Choosing moments to bound the energy of the Petersen graph in the Hubbard model

The 10 sites have one orbital each, and the 15 bonds are 1–2–3–4–5, 1–5, 1–6, 2–7, 3–8, 4–9, 5–10, 6–8, 6–9, 7–9, 7–10 and 8–10. The Hamiltonian is H = −t Σ hᵢⱼ + U Σ nᵢ↑nᵢ↓, where hᵢⱼ = Σσ (c†ᵢσ cⱼσ + h.c.) hops along a bond. Here t = 1 and U = 3, so energies are in units of t.

E₀ is the lowest energy of this finite lattice model with six electrons. Which of 11 families of constraints raise a lower bound on it most cheaply?

Bounds are rounded outwards (lower ones down, upper ones up, after a tiny safety margin that can shift even round values). Unless stated otherwise, gaps and percentages come from the printed numbers.

The one-electron levels are −3, −1 (five times) and 2 (four times), so six free electrons leave an open shell, with four in the five orbitals at −1, at a total of −10.00. With the interaction, the best determinant found, with Sᶻ = 2, gives E₀ ≤ −8.605, and a Lanczos vector of spin 2 over 14,400 determinants gives E₀ ≤ −8.903. Their difference, 0.298, serves as the correlation energy.

A ground state makes the matrix ⟨A†B⟩ positive semidefinite for A, B in any list of operators, and has ⟨A†(Σnᵢ − 6)⟩ = 0, so the least ⟨H⟩ under these conditions is a lower bound. The first list has 1, cᵢσ, nᵢ, nᵢ↑nᵢ↓, cᵢ↑cᵢ↓, the spins Sᵢ and their adjoints. Averaging over spin rotations and the 120 permutations of the sites that preserve H leaves 14 unknown moments, and the bound is −10.001, which up to rounding is no better than dropping the interaction.

At site 1 the equations of motion are
  [c₁↑, H] = −c₂↑ − c₅↑ − c₆↑ + 3n₁↓c₁↑,
  [n₁↓c₁↑, H] = 3n₁↓c₁↑ − (n₁↓c₂↑ − S⁻₁c₂↓ + c†₂↓c₁↑c₁↓) − (n₁↓c₅↑ − S⁻₁c₅↓ + c†₅↓c₁↑c₁↓) − (n₁↓c₆↑ − S⁻₁c₆↓ + c†₆↓c₁↑c₁↓).
They suggest some of these 11 candidates, each taken together with adjoints, spin-rotated images and i ↔ j:
- Hubbard operators: nᵢ↓cᵢ↑ on the 10 sites
- bond hops: c†ᵢσ cⱼσ′ on the 15 bonds
- bond pairs: cᵢσ cⱼσ′ on the 15 bonds
- spin-dressed electrons: Sᶻᵢcⱼ↑ + S⁻ᵢcⱼ↓ on the 15 bonds
- charge-dressed electrons: nᵢcⱼ↑ on the 15 bonds
- exchange operators: Sᵢ·Sⱼ on the 15 bonds
- distant spin dressings: Sᶻᵢcₖ↑ + S⁻ᵢcₖ↓ on the 30 pairs i, k two bonds apart
- distant pairs: cᵢσ cₖσ′ on the 30 pairs i, k two bonds apart
- two-site density matrices: ρ ⪰ 0 on the 15 bonds
- three-site density matrices: ρ ⪰ 0 on the 30 connected triples
- stationarity conditions: ⟨[H, A†B]⟩ = 0, true of any eigenstate, for A and B of the form cᵢ↑ or nᵢ↓cᵢ↑

Each round tries every candidate left. The table gives the share of the remaining gap that it closes, and in brackets the moments that it adds. Of those that close at least 2% and a third of the round's largest share, the best per added moment is kept. A row ends when its family is kept. Nothing tried in round 5 reaches 2%, so we stop there. Figures for sets whose bounds aren't printed use unrounded values.

candidate | round 1 | round 2 | round 3 | round 4 | round 5
Hubbard operators | 25% (4)
bond hops | 0% (16) | 0% (15) | <0.1% (13) | 0% (10) | 0% (8)
bond pairs | 0% (8) | 0% (7) | 0% (6) | 0% (6) | 0% (5)
spin-dressed electrons | 0% (12) | 31% (13)
charge-dressed electrons | 0% (12) | 3% (13) | 9% (18) | 7% (27)
exchange operators | 0% (7) | 0% (7) | 0% (7) | 0% (5) | <0.1% (5)
distant spin dressings | 0% (28) | 46% (29) | 54% (39)
distant pairs | 0% (19) | 0% (18) | 2% (18) | 0% (15) | 0% (15)
two-site density matrices | 0% (2) | 9% (0) | 0.2% (0) | 0% (0) | 0% (0)
three-site density matrices | 0.3% (46) | 34% (42) | 14% (35) | 0.3% (33) | 0% (27)
stationarity conditions | 0% (2) | 0% (2) | 0% (2) | 0% (2) | 0% (2)

round | added | moments | largest block | seconds for the kept set | E₀ ≥ | gap/correlation energy
1 | Hubbard operators | 18 | 8 | 0.05 | −9.725 | 276%
2 | spin-dressed electrons | 31 | 17 | 0.07 | −9.474 | 192%
3 | distant spin dressings | 70 | 32 | 0.2 | −9.164 | 88%
4 | charge-dressed electrons | 97 | 41 | 0.5 | −9.146 | 82%

The distant spin dressings work together with the Hubbard operators: they raise the bound by under 0.001 in round 1, but by 0.374 in round 2. Once the distant spin dressings are in, the gain from three-site density matrices falls from 0.077 to under 0.001. Leaving one family out of the final set multiplies its gap by 4.5 (Hubbard operators), 1.84 (spin-dressed electrons), 2.2 (distant spin dressings) and 1.07 (charge-dressed electrons).

Here are some uncertified moments of the optima found, beside the symmetry-averaged trial state's. Spin correlations are left out where the energy needn't fix them yet.

moment | round 1 | round 2 | round 4 | trial state
⟨n₁↑n₁↓⟩ | 0.008 | 0.012 | 0.017 | 0.025
⟨h₁₂⟩ | 0.664 | 0.656 | 0.643 | 0.643
⟨S₁·S₂⟩ | – | 0.014 | −0.021 | −0.005

The mean occupations per one-electron orbital, each rounded on its own, are:

level | round 1 | round 2 | round 4 | trial state
−3.000 | 1.977 | 1.920 | 1.860 | 1.891
−1.000 | 0.805 | 0.816 | 0.823 | 0.812
2.000 | 0.000 | 0.0004 | 0.007 | 0.012

With the multipliers checked in interval arithmetic, the families kept give −9.146 ≤ E₀ ≤ −8.903. For other values of U, here is the bracket with the first list and Hubbard operators, and the share of it that one more family closes.

U | −8 | −2 | 1 | 2 | 4 | 8 | 16
E₀ ≤ | −27.482 | −13.415 | −9.546 | −9.184 | −8.688 | −8.223 | −7.999
E₀ ≥ | −28.476 | −14.181 | −9.898 | −9.806 | −9.652 | −9.437 | −9.211
bond hops | 0% | 0% | 0% | 0% | 0% | 0% | 0%
bond pairs | 0% | 0% | 0% | 0% | 0% | 0% | 0%
spin-dressed electrons | 11% | 15% | 34% | 32% | 30% | 29% | 29%
charge-dressed electrons | 40% | 31% | 4% | 4% | 3% | 2% | 1%
exchange operators | 0% | 0% | 0% | 0% | 0% | 0% | 0%
distant spin dressings | 4% | 17% | 63% | 53% | 40% | 29% | 21%
distant pairs | 0% | 0% | 0% | 0% | 0% | 0% | 0%
two-site density matrices | 0% | 0% | 10% | 10% | 9% | 8% | 7%
three-site density matrices | 26% | 21% | 43% | 38% | 32% | 25% | 18%
stationarity conditions | 0% | 0% | 0% | 0% | 0% | 0% | 0%